Ground-state energy in 9 dimensions of jellium with the Coulomb repulsion 1/r

Identical classical particles lie in 9 dimensions at mean density 1, with the pair energy v(r) = 1/r. A uniform neutralizing background removes the k = 0 Fourier component. Bound e₀, the infimum of the energy per particle e over all periodic configurations, with any cell and any number of particles in it.

Bounds are rounded outwards (lower ones down, upper ones up). Gaps come from the printed bounds.

The potential is a mixture of Gaussians, v = ∫ exp(−τr²) dμ with dμ = τ^(−1/2) dτ/√π. Each is positive and has a positive transform, so it contributes at least the larger of 0 and [(π/τ)^(9/2) − 1]/2, before the background is subtracted. So split v at τ = π into the narrow part s = erfc(√π r)/r and the wide part w, with ŵ(k) = ∫₀^π (π/τ)^(9/2) exp(−π²k²/τ) dμ. Poisson summation gives
e = b + ½ Σ n s(r) + ½ Σ m ŵ(k),
where n is the mean number of partners at distance r, m ≥ 0 is the Bragg intensity at |k| > 0 (1 for each reciprocal vector of a lattice), and transforms use exp(−2πik·x). Both sums are nonnegative, as in Onsager's argument, so e₀ ≥ b = [−ŝ(0) − w(0)]/2 = (−1/4 − 2)/2 = −9/8.

The lowest six of 8 crystals, with both sums taken over all shells and their tails bounded:
crystal | first two r (n) | ½ Σ n s | first two k (m) | ½ Σ m ŵ | e, at most
D₉⁺ | 1.414 (144), 1.5 (256) | 0.034905 | 1.414 (144), 1.5 (256) | 0.059998 | −1.03009
A₉⁺⁵ | 1.331 (90), 1.488 (90) | 0.04046 | 1.344 (90), 1.503 (252) | 0.07165 | −1.01289
A₉⁺² | 1.344 (90), 1.503 (252) | 0.03995 | 1.331 (90), 1.488 (90) | 0.07349 | −1.01156
D₉* | 1.08 (18), 1.527 (144) | 0.070865 | 1.309 (144), 1.852 (2034) | 0.112986 | −0.94114
A₉* | 1.078 (20), 1.438 (90) | 0.079847 | 1.244 (90), 1.76 (1260) | 0.142555 | −0.90259
D₉ | 1.309 (144), 1.852 (2034) | 0.05857 | 1.08 (18), 1.527 (144) | 0.17271 | −0.89372

The sums can't both be small. For any radial Schwartz function g, Σ n g(r) − Σ m ĝ(k) = ĝ(0) − g(0), so g ≤ s and ĝ ≥ −ŵ give Cohn and Kumar's bound e₀ ≥ b + [ĝ(0) − g(0)]/2. One shell, the same in r and k, satisfies this identity for every cubic in x = πr² times e⁻ˣ if 8x² − 78x + 143 = 0 and n = m = eˣ/((4/9)x − 1). The larger root is x = 7.302, so r = 1.5246 and n = 660.6. A cubic can thus gain at most (660.6/2)(8.699×10⁻⁵ + 0.0001421), which rounds up to 0.0757. With x = πr² and y = πk², the transform takes x, x², x³ times e⁻ˣ to 4.5 − y, 24.75 − 11y + y², 160.875 − 107.25y + 19.5y² − y³ times e⁻ʸ. So
g = (−0.134 − 0.0059x + 0.0187x² − 0.00178x³) e⁻ˣ has
ĝ = (0.0159175 − 0.008895y − 0.01601y² + 0.00178y³) e⁻ʸ.
Interval arithmetic proves both inequalities for this pair, which gains 0.07495875: e₀ ≥ −1.051.

Optimized polynomials, verified in the same way. Gaps are relative to the correlation energy, 1.030, by which the upper bound undercuts the 0 of uncorrelated particles. The shells (uncertified) are the first with a weight over 0.001 in the relaxed optimum, the cheapest n, m ≥ 0 that obey Poisson's formula to that degree. No configuration need have them.
degree | r (n) | k (m) | lower bound | gap | seconds
3 | 1.525 (661) | 1.525 (661) | −1.0494 | 1.9% | 0.04
7 | 1.474 (437), 2.114 (7732) | 1.474 (437), 2.114 (7732) | −1.03641 | 0.61% | 0.08
11 | 1.464 (402), 2.053 (5143) | 1.464 (402), 2.053 (5143) | −1.03388 | 0.37% | 0.1
19 | 1.461 (391), 2.032 (4417) | 1.461 (391), 2.032 (4417) | −1.03312 | 0.29% | 0.1
31 | 1.46 (390), 2.03 (4348) | 1.46 (390), 2.03 (4348) | −1.03306 | 0.29% | 0.3
So −1.03306 ≤ e₀ ≤ −1.03009.

On the D₉⁺ crystal, the slack n (s − g)/2 or m (ŵ + ĝ)/2 of the last g is shared as 24.7% at r = 1.414, 15.7% at r = 1.5, 1.7% at r = 2, 32.9% at k = 1.414, 19.7% at k = 1.5, 1.8% at k = 2 and 3.5% farther out.

With the g of degree 31, Σ n (s − g) is at most twice the gap of 0.00297 in any configuration at least as good as the best crystal here. For r ≤ 1.15, s − g ≥ 0.0026, so a particle averages at most 2.3 partners there, where an ideal gas has 12.